10 repelling beads joined by 10 springs

Classical beads a to j move in three dimensions. Each of the springs ab, bc, cd, de, dj, ef, fg, fj, gh, hi has the energy r²/2, and each of the 45 pairs of beads adds 1/r, r being their distance. Springs can cross. Enclose the lowest energy E₀.

Bounds are rounded outwards (lower ones down, upper ones up), the best c down, and energies in other dimensions up. Gaps come from the printed bounds.

For any w > 0, 1/r ≥ m(w) − wr²/2 with m = (3/2)w^(1/3), and equality at w = 1/r³. Giving each pair a weight w leaves Σ m(w) plus a quadratic form in the positions, with the matrix Ω = L − L(w), where L is the springs' graph Laplacian and L(w) that of the weights. So Ω ⪰ 0 proves E₀ ≥ Σ m(w).

Equal weights. The degrees are 1, 2, 2, 3, 2, 3, 2, 2, 1, 2, and det(λ − L) = λ(λ − 2)(λ⁴ − 8λ³ + 20λ² − 16λ + 2)(λ⁴ − 10λ³ + 32λ² − 36λ + 10). Its lowest nonzero root, 0.1522, must cover the eigenvalue 10w of L(w), so w = 0.01522 and E₀ ≥ 16.72.

Paths. There are 10, 10, 8, 7, 4, 3, 2, 1 pairs at graph distances D = 1, 2, 3, 4, 5, 6, 7, 8. Try w = c/D³. By Cauchy–Schwarz a pair's r² is at most D times the sum of r² along a shortest path, so it loads each spring there by c/D², shared equally among such paths. The loads, divided by c, are
cd fg: 1 + 3/4 + 4/9 + 4/16 + 3/25 + 3/36 + 2/49 + 1/64 = 2.7042
bc gh: 1 + 2/4 + 3/9 + 3/16 + 2/25 + 2/36 + 2/49 + 1/64 = 2.2128
de dj ef fj: 1 + 2/4 + 2/9 + (5/2)/16 + 2/25 + (3/2)/36 + 1/49 + (1/2)/64 = 2.0284
ab hi: 1 + 1/4 + 1/9 + 2/16 + 1/25 + 1/36 + 1/49 + 1/64 = 1.5899
Loads up to 1 keep Ω ⪰ 0, so c ≈ 0.3698. The unrounded c gives m ≈ 1.0767, 0.5383, 0.3589, 0.2692, 0.2153, 0.1794, 0.1538, 0.1346 and E₀ ≥ 22.74. Testing Ω directly allows c = 0.4505, for 24.29.

Free weights. E is convex in the Gram matrix of the beads, so its minimum in 9 dimensions is easy to find, and its unrounded distances give the best w, here rounded down.
pairs | D | r | w | m
ab hi | 1 | 1.142 | 0.67 | 1.3126
bc gh | 1 | 1.310 | 0.444 | 1.1443
cd fg | 1 | 1.462 | 0.32 | 1.0260
de dj ef fj | 1 | 1.279 | 0.477 | 1.1720
ac gi | 2 | 2.453 | 0.0677 | 0.6113
bd fh | 2 | 2.772 | 0.0469 | 0.5409
ce cj eg gj | 2 | 2.643 | 0.0541 | 0.5673
df | 2 | 2.197 | 0.0942 | 0.6825
ej | 2 | 1.311 | 0.443 | 1.1435
ad fi | 3 | 3.914 | 0.0166 | 0.3826
be bj eh hj | 3 | 3.926 | 0.0165 | 0.3819
cf dg | 3 | 3.659 | 0.0204 | 0.4099
ae aj ei ij | 4 | 5.056 | 0.00773 | 0.2966
bf dh | 4 | 4.969 | 0.00815 | 0.3019
cg | 4 | 5.120 | 0.00744 | 0.2928
af di | 5 | 6.111 | 0.00438 | 0.2454
bg ch | 5 | 6.431 | 0.00376 | 0.2332
ag ci | 6 | 7.573 | 0.0023 | 0.1980
bh | 6 | 7.741 | 0.00215 | 0.1936
ah bi | 7 | 8.884 | 0.00142 | 0.1686
ai | 8 | 10.026 | 0.000992 | 0.1496
Ω has the diagonal 0.221, 0.791, 1.026, 1.535, 0.446, 1.535, 1.026, 0.791, 0.221, 0.446, and exact elimination finds only the positive pivots 0.221, 0.298, 0.311, 0.452, 0.135, 0.249, 0.196, 0.101, 0.0007. So E₀ ≥ 25.282. Weights of 14 digits (<0.01 s) give 25.293931, and with the best of 150 descents in 3D,
25.293931 ≤ E₀ ≤ 25.293932.

Relative to the upper bound, the gap is 34% with equal weights, 10% with paths, 4.0% with the best c and under 0.0001% with free weights. The relaxed optimum spans 2 dimensions (numerically), with Σx² = 95.7, 0.859 along its principal axes. In a ground state the form ½ Σ Ω_ij x_i·x_j of the 14-digit weights can't exceed their gap, 1×10⁻⁶. Past its lowest 3, the eigenvalues of that Ω exceed 0.052, so the squared distances from a plane sum to at most 4×10⁻⁵. In 1D the best found is 26.153.